Closed-walk bounds for the Γ-matrix Kitaev model on the rutile net, K = (3, 2)

Eight-level systems, each with seven anticommuting Hermitian matrices Γ that square to 1, sit on the infinite rutile net (six- and three-coordinated sites). Its 3D cell has six sites (A1, A2, B1 to B4), and B3(−1,1,0) is B3 shifted by (−1,1,0) cells. Each cell's twelve bonds form two symmetry classes:
class 1, K₁ = 3: A1–B1, A1–B4, A2–B2, A2–B3(−1,1,0) (making three-site paths)
class 2, K₂ = 2: A1–B2, A1–B2(0,0,−1), A1–B3, A1–B3(0,0,−1), A2–B1(−1,0,0), A2–B1(−1,0,1), A2–B4(0,1,0), A2–B4(0,1,1) (making one-dimensional strands)
A site uses a different Γ for each of its bonds in H = Σ K ΓᵢΓⱼ. Bound the ground-state energy per site, e, without assuming a flux sector.

Bounds are rounded outwards (lower ones down, upper ones up), and any percentage after “over” down. Gaps come from the printed bounds.

Kitaev's mapping turns H into free Majorana fermions with conserved bond signs uᵢⱼ = −uⱼᵢ = ±1. For the best signs, e = −⟨|ε|⟩/2, averaged over the eigenvalues ε of Mᵢⱼ = iKuᵢⱼ. Row sums show |ε| ≤ 14. The moments μₙ = ⟨εⁿ⟩ count closed walks, and odd loops cancel against their reverses. Let w₁, w₂ be the mean product of iu around these loops, from −1 (π flux) to 1:
w₁: A1–B2–A1(0,0,1)–B3, two squares a cell
w₂: A1–B1–A2(1,0,0)–B1(0,0,1)–A1(0,0,1)–B2, eight hexagons a cell
With ΣK² = 34 at A1 and 17 at B1,
  μ₂ = 68/3
  μ₄ = 3016/3 + (128/3)w₁
  μ₆ = 153872/3 + 5504w₁ + 2304w₂
  μ₈ = 2833504 + 516864w₁ + 365568w₂ + (227072/3)v
where −1 ≤ v ≤ 1 averages the 32 further loops a cell that 8 steps can trace.

Per cell, M maps the amplitudes of four B sites onto only two A sites, so 1/3 of the modes are zero in every sector. Leaving those out makes μ₀ = 2/3. Cauchy–Schwarz gives e ≥ −√(μ₀μ₂)/2 ≥ −1.9437. An even polynomial that touches t = |ε| from above at 5 and 8 uses more:
  334400 + 26601t² − 218t⁴ + t⁶ − 175760t = (t − 5)²(t − 8)²(209 + 26t + t²) ≥ 0.
Averaging gives 175760⟨|ε|⟩ ≤ 1974052/3 − (11392/3)w₁ + 2304w₂, which is at most 1992356/3, at w₁ = −1 and w₂ = 1. So e ≥ −498089/263640 > −1.8893.

For a trial sector, take u = 1 along each bond as listed, but −1 on A2–B2, A2–B1(−1,0,1), A1(0,0,1)–B3(0,0,1), A1(0,0,1)–B3 and A2(0,0,1)–B1(−1,0,2), repeated by (1,0,0), (0,1,1) and (0,1,−1). Then w₁ = −1 and w₂ = 0, and this sector has μ₄ = 2888/3 and μ₆ = 137360/3. Hölder's inequality gives e ≤ −√(μ₂³/μ₄)/2 ≤ −1.7390, and polynomials under |ε| of degree 8, 12 and 32 give −1.8706, −1.8757 and −1.8767. An uncertified band sum is −1.8767.

Any even polynomial above |ε| on [0, 14] bounds e from below once every loop is given its worst flux. A linear program picks one of each degree, and Sturm's theorem checks it. The last two columns describe the uncertified optimum, and like the gap they use the loop relations.
degree | loop types | e ≥ | with loop relations | relative gap to −1.8767 | touches at t | w₁, w₂
2 | 0 | −1.9437 | −1.9437 | 3.6% | 5.8 | –
4 | 1 | −1.9223 | −1.9223 | 2.4% | 5.7, 14.0 | −1
6 | 2 | −1.8886 | −1.8777 | 0.053% | 4.1, 7.1 | −1, 0
8 | 7 | −1.8886 | −1.8775 | 0.043% | 4.1, 7.1, 14.0 | −1, 0
10 | 22 | −1.8886 | −1.8769 | 0.011% | 4.0, 5.8, 7.2 | −1, 0
12 | 116 | −1.8886 | −1.8769 | 0.011% | 4.0, 5.7, 7.2 | −1, 0
Loops of types 1 and 2 merge into one of type 2, whose sign is their product. That relation requires −w₁ + 2w₂ ≤ 1. Without the relations, the optimum at degree 6 has w₁ = −1 and w₂ = 1, which makes the left side 3.

The best lower bound is the table's entry for degree 10 with loop relations, from a separate polynomial that isn't printed. So −1.8769 ≤ e ≤ −1.8767. At degree 12 with the loop relations, w₁ ≥ −0.93 would force e ≥ −1.8765, so over 96% of those squares have π flux; and w₂ ≥ 0.04 would force e ≥ −1.8765, so over 48% of those hexagons have π flux; and w₂ ≤ −0.01 would force e ≥ −1.8765, so over 49% of those hexagons have zero flux.